Bounds on the lowest ²Eu and ⁴A₂g levels of LiH₄⁴⁺ (centred square, R = 1 bohr)

Three electrons move in the continuum around fixed nuclei: H(1), H(2), H(3) and H(4) go round a square, at a distance R from Li at its centre, where R = 1. In atomic units Ĥ = h₁ + h₂ + h₃ + 1/r₁₂ + 1/r₁₃ + 1/r₂₃, with h = −∇²/2 − 3/r_Li − 1/r_H(1) − 1/r_H(2) − 1/r_H(3) − 1/r_H(4). Energies omit the nuclear repulsion, 4·3/1 + 4·1/1.4142 + 2·1/2 ≈ 15.828. The point group is D4h, with Li at (0, 0, 0) and H(1) at (1.00, 0, 0) and the others placed by symmetry. In each of the sectors ²Eu (transforming like x) and ⁴A₂g (transforming like xy(x² − y²)), the levels are E₀ ≤ E₁ ≤ …, with each multiplet counted once. Enclose E₀.

Bounds are rounded outwards (lower ones and ρ down, upper ones up). Percentage gaps come from the printed numbers.

The simplest bound unites the centres. With the hydrogen-like g_A = −∇²/2 − 7/r_A, h = (3/7)g_Li + (1/7)g_H(1) + (1/7)g_H(2) + (1/7)g_H(3) + (1/7)g_H(4), so dropping the repulsion and filling each g's shells gives at least −55.125 for doublets (1s² 2s) and −36.75 for quartets (1s 2s 2p). The states of h below −1.15 are counted by the eigenvalues above 1 of its Birman–Schwinger kernel. Expanding that in 1925 Sturmians, with a bound on the rest, shows that eigenvalue number 31 is at most 0.948, so there are only 30: 6×a₁g + 5×eu + 4×a₂u + 2×b₁g + 2×b₂g + 2×eg + b₂u + b₁u. Gaussian orbitals |i⟩ approximate those, and 2×eu + b₁g + b₂g + eg + 3×a₁g + 2×a₂u more allow for correlation. Bounds on their residuals prove h ≥ Σ eᵢ|i⟩⟨i| − 1.15(1 − P), where P projects on all 43. These are the main ones used below, with their radius about the centre of charge, their mean inverse distance from each kind of centre (which shows where they sit) and their e:

orbital | √⟨r²⟩ | ⟨1/r_Li⟩ | ⟨1/r_H(1)⟩ | e
1a₁g | 0.560 | 3.03 | 1.00 | −8.488
1eu | 1.14 | 1.10 | 0.98 | −4.615
2a₁g | 1.41 | 1.28 | 0.83 | −3.929
1a₂u | 1.21 | 1.07 | 0.76 | −3.917
1b₁g | 1.5 | 0.78 | 0.90 | −3.065
1b₂g | 1.8 | 0.68 | 0.67 | −2.597
1eg | 1.9 | 0.65 | 0.60 | −2.423
2eu | 2.4 | 0.60 | 0.53 | −2.231
3eu | 2.5 | 0.48 | 0.50 | −1.628
4eu | 2.8 | 0.42 | 0.41 | −1.486

Without repulsion a configuration has its bare energy, the sum of its e. Bazley's projection restores part of the repulsion: by Cauchy–Schwarz, 1/r₁₂ is at least the operator that is (Q r₁₂ Q)⁻¹ on a set Q of orbital pairs and 0 elsewhere. One use of it is to split Ĥ into pairs, as half the sum of hᵢ + hⱼ + 2/rᵢⱼ. Each term is then above −11.395 (³Eu) as a triplet and −13.822 (¹A₁g) as a singlet. That gives (3/4)(−11.395 − 13.822) ≥ −18.913 for doublets, which have on average 3/2 pairs of each kind, and (3/2)(−11.395) ≥ −17.093 for quartets, whose three pairs are all triplets. With the three projected repulsions kept together, a state with an electron outside P is only known to lie above the other two electrons' bound plus that electron's −1.15. That is a ceiling on the bounds, at −15.315 − 1.15 = −16.465 for doublets and −12.223 − 1.15 = −13.373 for quartets. With all pairs in Q, the sectors with the lowest bounds are:

sector | lowest configuration | bare | configurations | E₀ ≥
²Eu | (1a₁g)² 1eu | −8.488 − 8.488 − 4.615 = −21.591 | 3450 | −18.163
²A₁g | (1a₁g)² 2a₁g | −8.488 − 8.488 − 3.929 = −20.905 | 2022 | −17.676
²A₂u | (1a₁g)² 1a₂u | −8.488 − 8.488 − 3.917 = −20.893 | 1878 | −17.552
²B₁g | (1a₁g)² 1b₁g | −8.488 − 8.488 − 3.065 = −20.041 | 1712 | −17.009
²B₂g | (1a₁g)² 1b₂g | −8.488 − 8.488 − 2.597 = −19.573 | 1712 | −16.731
⁴A₂g | 1a₁g (1eu)² | −8.488 − 4.615 − 4.615 = −17.718 | 744 | −15.282
⁴Eu | 1a₁g 1eu 2a₁g | −8.488 − 4.615 − 3.929 = −17.032 | 1578 | −14.821
⁴Eg | 1a₁g 1eu 1a₂u | −8.488 − 4.615 − 3.917 = −17.020 | 1522 | −14.636
⁴A₂u | 1a₁g 2a₁g 1a₂u | −8.488 − 3.929 − 3.917 = −16.334 | 833 | −14.148
⁴B₂u | 1a₁g 1eu 1eg | −8.488 − 4.615 − 2.423 = −15.526 | 745 | −13.603

The next bare energies in ²Eu are (1a₁g)² 2eu at −19.207, (1a₁g)² 3eu at −18.604 and (1a₁g)² 4eu at −18.462. The next bare energies in ⁴A₂g are 1a₁g 1eu 2eu at −15.334, 1a₁g 1eu 3eu at −14.731 and 1a₁g 1eu 4eu at −14.589. With Q limited to pairs of the lowest orbitals (52 s in all), the ceiling and the first two levels' bounds are:

orbitals | ²Eu ceiling | E₀ ≥ | E₁ ≥ | ⁴A₂g ceiling | E₀ ≥ | E₁ ≥
3 | −16.702 | −18.520 | −17.784 | −13.568 | −15.477 | −14.543
4 | −16.629 | −18.439 | −17.711 | −13.556 | −15.448 | −14.526
5 | −16.625 | −18.435 | −17.707 | −13.444 | −15.448 | −14.526
7 | −16.624 | −18.421 | −17.706 | −13.440 | −15.425 | −14.522
12 | −16.618 | −18.381 | −17.097 | −13.418 | −15.381 | −13.897
17 | −16.601 | −18.362 | −16.938 | −13.416 | −15.376 | −13.753
30 | −16.591 | −18.341 | −16.737 | −13.408 | −15.359 | −13.587
37 | −16.587 | −18.325 | −16.726 | −13.405 | −15.340 | −13.574
43 | −16.465 | −18.163 | −16.583 | −13.373 | −15.282 | −13.525

For a normalized ψ of K symmetrized correlated Gaussians, λ = ⟨Ĥ⟩ is an upper bound and r = (Ĥ − λ)ψ is the residual. If λ < ρ ≤ E₁, then (Ĥ − E₀)(Ĥ − ρ) ≥ 0, which gives Temple's E₀ ≥ λ − ‖r‖²/(ρ − λ). Even with half its kinetic energy, h is certified to stay above −13.7. So with T the electrons' kinetic energy and any s > 0, Ĥ + c ≥ (T + s)/2 for c = 41.1 + s/2. Dividing the product by Ĥ + c discounts the residual's short wavelengths, and gives the weighted bound E₀ ≥ λ − μ(ρ + c)/(ρ − λ) for a certified μ ≥ 2⟨r|(T + s)⁻¹|r⟩. Both norms are rounded up far enough to cover the rounding of λ.

²Eu has ρ = −16.583, s = 10 and c = 46.1:

K | λ | ‖r‖² | μ | Temple's bound | weighted bound | seconds
2 | −17.725 | 37.5 | 0.444 | −50.6 | −29.201 | 0.2
4 | −17.889 | 26.0 | 0.205 | −37.8 | −22.523 | 0.6
8 | −17.959 | 20.6 | 0.112 | −33.0 | −20.362 | 1.4
16 | −18.004 | 12.4 | 0.0413 | −26.74 | −18.862 | 2.6
32 | −18.022 | 7.34 | 0.0128 | −23.13 | −18.285 | 8.4
64 | −18.0273 | 3.48 | 0.00337 | −20.44 | −18.0962 | 33
128 | −18.0285 | 1.92 | 0.000846 | −19.36 | −18.0458 | 150

In the last row ρ − λ = 1.4455, so the weighted bound subtracts 0.000846·29.517/1.4455 ≤ 0.0173.

⁴A₂g has ρ = −13.525, s = 10 and c = 46.1:

K | λ | ‖r‖² | μ | Temple's bound | weighted bound | seconds
1 | −14.571 | 23.0 | 0.840 | −36.6 | −40.731 | 0.2
2 | −15.029 | 23.1 | 0.337 | −30.4 | −22.329 | 0.3
4 | −15.171 | 16.7 | 0.125 | −25.4 | −17.645 | 0.9
8 | −15.227 | 9.68 | 0.0433 | −20.92 | −16.056 | 2.4
16 | −15.245 | 5.38 | 0.0131 | −18.38 | −15.494 | 6.0
32 | −15.2509 | 3.37 | 0.00381 | −17.21 | −15.3229 | 22
64 | −15.2524 | 1.89 | 0.000828 | −16.35 | −15.2681 | 79

In the last row ρ − λ = 1.7274, so the weighted bound subtracts 0.000828·32.575/1.7274 ≤ 0.0157.

Here are the lower bounds together. In brackets is each one's gap to the best upper bound, relative to the ionization energy (the ion's ground energy, from a separate trial function, less this level's upper bound: −15.206 + 18.028 = 2.822 for ²Eu) and the mean electron repulsion (2.328 for ⁴A₂g).

method | ²Eu | ⁴A₂g
united centres | −55.125 (1315%) | −36.75 (923%)
bare | −21.591 (126%) | −17.718 (106%)
pairs | −18.913 (31%) | −17.093 (79%)
Bazley, 43 orbitals | −18.163 (4.8%) | −15.282 (1.3%)
Temple | −19.36 (47%) | −16.35 (47%)
weighted | −18.0458 (0.61%) | −15.2681 (0.67%)
E₀ ∈ | [−18.0458, −18.0285] | [−15.2681, −15.2524]

⁴A₂g − ²Eu is in [2.7604, 2.7934], and the first row whose bound on ⁴A₂g proves that order is "bare". Adding at least 15.828 for the centres puts ²Eu above −2.218, at least 5.504 above separated ground-state Li⁺ + H + H⁺ + H⁺ + H⁺ (at most −(3 − 5/16)² − 1/2 ≤ −7.722, by a screened 1s² trial function). Adding at least 15.828 for the centres puts ⁴A₂g above 0.559, at least 6.059 above separated ground-state Li²⁺ + H + H + H⁺ + H⁺ (−9/2 − 1/2 − 1/2 = −5.5). The lowest doublet is ²Eu, as the same methods give ²A₁g ≥ −17.676, ²A₂u ≥ −17.552, ²B₁g ≥ −17.009 and at least −16.731 in every other sector. The lowest quartet is ⁴A₂g, as the same methods give ⁴Eu ≥ −14.821, ⁴Eg ≥ −14.636, ⁴A₂u ≥ −14.148 and at least −13.603 in every other sector. The last trial functions have these means, which are not bounds (Σ runs over the electrons or their pairs, and equivalent centres are averaged):

state | kinetic energy | r₁₂ | Σ1/rᵢⱼ | Σ1/r_Li | Σ1/r_H(1)
²Eu | 9.395 | 1.24 | 3.256 | 6.355 | 2.903
⁴A₂g | 8.478 | 1.51 | 2.328 | 4.869 | 2.863